TM gap above band 1 of a centred rectangular photonic crystal of round rods, with plane group c2mm

Light in the plane of an infinite crystal obeys −∇²E = (2πν)² εE, for the field perpendicular to the plane, where ν is 1 over the vacuum wavelength. The cell is spanned by perpendicular vectors of lengths 1 and 1.25, with the extra translation (1/2, 1/2). With centres in fractional coordinates, ε = 16 in discs of radius 0.05 centred at (0, 0.35) and (0, 0.65); ε = 16 in a disc of radius 0.11 centred at (0, 0); and ε = 1 elsewhere. Bound max ν₁(k) and min ν₂(k) over the Brillouin zone.

Bounds, including that on |k|, are rounded outwards (lower ones down, upper ones up). So are the percentages that bound gap/midgap, which come from the printed bounds on ν.

Wave vectors are listed in the reciprocal basis, so exp(2πi G·r) is periodic for integers G = (h, j) with h + j even, and |G|² = h² + 0.64j². The discs fill f = 4×π×0.05²/1.25 ≈ 0.02513 and 2×π×0.11²/1.25 ≈ 0.06082 of the cell. So ε has mean 2.289 and Fourier coefficients 15 × Σ f F S, where F = 2J₁(x)/x at x = 2π|G| × radius, and S is the mean of exp(−2πi G·r) over the centres. These are the first few, with each entry calculated from unrounded values:

G | G² | x | F | S | coefficient
(1, 1) | 1.64 | 0.40, 0.89 | 0.980, 0.905 | −0.588, 1 | 0.609
(0, 2) | 2.56 | 0.50, 1.11 | 0.969, 0.855 | −0.309, 1 | 0.667
(2, 0) | 4 | 0.63, 1.38 | 0.951, 0.779 | 1, 1 | 1.070
(2, 2) | 6.56 | 0.80, 1.77 | 0.921, 0.656 | −0.309, 1 | 0.491
(1, 3) | 6.76 | 0.82, 1.80 | 0.919, 0.647 | 0.951, 1 | 0.920
(3, 1) | 9.64 | 0.98, 2.15 | 0.886, 0.525 | −0.588, 1 | 0.283
(0, 4) | 10.24 | 1.01, 2.21 | 0.879, 0.501 | −0.809, 1 | 0.189

Write [g] for a function's matrix in the kept plane waves. Ritz's method, with [ε], gives upper bounds. By Cauchy–Schwarz, multiplication by a positive g is at least the operator that is [1/g]⁻¹ on those waves and 0 on the rest. Apply that to g = c − ε, with a constant c > 16. The omitted waves then decouple and see ε = c. So replacing [ε] by c − [1/g]⁻¹ gives lower bounds, so long as each omitted wave has |k + G|² ≥ cν².

For example, at k = (1/2, 1/2) keep the two waves with |k + G|² = 0.41, the next having 1.69. The better standing wave puts 0.0860 + 0.0406 of its square in the discs, so its Ritz value is ν² ≈ 0.41/(0.1266×16 + 0.8734×1), and ν₁ ≤ 0.377. For ν = 0.269, c ≈ 23.36, and the replacement's larger eigenvalue is c − 1/(0.1266×0.13587 + 0.8734×0.044723) ≈ 5.586, at most |k|²/ν² ≈ 5.666. So ν₁ ≥ 0.269 there.

Symmetry and time reversal leave 1/4 of the zone, a quadrilateral with corners Γ = (0, 0), (0, 1), (41/50, 0) and (9/50, 1). There |k| ≤ 0.820, so c = (least omitted |G| − 0.820)²/0.63², rounded down, serves up to ν = 0.63. Where a coarse search puts the edges:

waves | next G² | c | ν₁ at (0, 1) | ν₂ at (1/2, 1/2) | time
17 | 9.64 | 13.1 | ≤ 0.387, no lower bound | ≤ 0.484, no lower bound | 6 ms
41 | 23.04 | 39.9 | [0.367, 0.379] | [0.444, 0.477] | 13 ms
131 | 66.56 | 135 | [0.3760, 0.3777] | [0.4684, 0.4718] | 56 ms
349 | 179.84 | 399 | [0.37724, 0.37755] | [0.47060, 0.47128] | 0.6 s

With 349 waves, the symmetry points and corners have:

k | vacuum ν² | ν₁ | ν₂
Γ | 0, 41/25 (×4) | [0.000, 0.001] | [0.554, 0.555]
(1/2, 1/2) | 0.41 (×2) | [0.335, 0.336] | [0.470, 0.472]
(0, 1) | 16/25 (×2) | [0.377, 0.378] | [0.580, 0.581]
(41/50, 0) | 0.67 (×3) | [0.374, 0.376] | [0.573, 0.575]

The quadratic form is convex in k. So on a triangle, the top Ritz value in the centre's lowest state is greatest at a corner, and bounds ν₁ from above. Five triangles give ν₁ ≤ 0.4482:

corners | its ν there
Γ, (0, 1), (9/50, 1) | 0.1914, 0.4391, 0.4482
Γ, (41/100, 0), (1/2, 1/2) | 0.0610, 0.2590, 0.3985
Γ, (1/2, 1/2), (9/100, 1/2) | 0.0606, 0.3986, 0.2591
(9/100, 1/2), (1/2, 1/2), (9/50, 1) | 0.2957, 0.3515, 0.4210
(41/100, 0), (41/50, 0), (1/2, 1/2) | 0.2944, 0.4194, 0.3522

For ν₂, take the lower-bound form, replace it by its tangent in k at the centre, and add a large penalty, of rank one, on its own lowest state there. The least eigenvalue is then at most ν₂², and concave in k, so it's least at a corner. Five triangles give ν₂ ≥ 0.4064:

corners | its ν there
Γ, (0, 1), (9/50, 1) | 0.4166, 0.5197, 0.5133
Γ, (41/100, 0), (1/4, 1/4) | 0.5413, 0.5142, 0.5237
Γ, (1/2, 1/2), (9/50, 1) | 0.4740, 0.4064, 0.4718
(1/4, 1/4), (41/100, 0), (1/2, 1/2) | 0.5211, 0.5145, 0.4162
(41/100, 0), (41/50, 0), (1/2, 1/2) | 0.4941, 0.5263, 0.4199

Now bisect the worst cell repeatedly, each half keeping its parent's bound if that is better.

triangles | max ν₁ ≤ | min ν₂ ≥ | gap/midgap ≥ | time
2 + 2 | 0.4839 | 0.3979 | not proved | 0.1 s
5 + 5 | 0.4482 | 0.4064 | not proved | 0.5 s
20 + 20 | 0.3877 | 0.4588 | 16.7% | 2.0 s
80 + 80 | 0.3776 | 0.4706 | 21.9% | 9.7 s
240 + 80 | 0.3776 | 0.4706 | 21.9% | 13 s

So 0.3776 < ν < 0.4706 has no TM mode. Conversely ν₁ ≥ 0.37724 at (0, 1) and ν₂ ≤ 0.47128 at (1/2, 1/2), which encloses both edges and limits the ratio to 22.2%. Before rounding, the cutoff's uncertainty in those two levels makes up nearly all of the enclosures' combined width. Those two Ritz states hold 89% and 55% of their electric energy where ε = 16.

TE modes fill this gap: band 1 runs from 0 at Γ to above 0.629 at (0, 1).

With 143 waves and other sizes:

radius | max ν₁ | min ν₂
0.035, 0.095 | [0.410, 0.414] | [0.534, 0.541]
0.045, 0.105 | [0.386, 0.389] | [0.489, 0.494]
0.055, 0.115 | [0.365, 0.368] | [0.446, 0.451]
0.065, 0.125 | [0.347, 0.350] | [0.408, 0.412]

Raising ε anywhere lowers every frequency, so 0.389 < ν < 0.446 stays free of TM modes even if each radius errs independently by up to 0.005.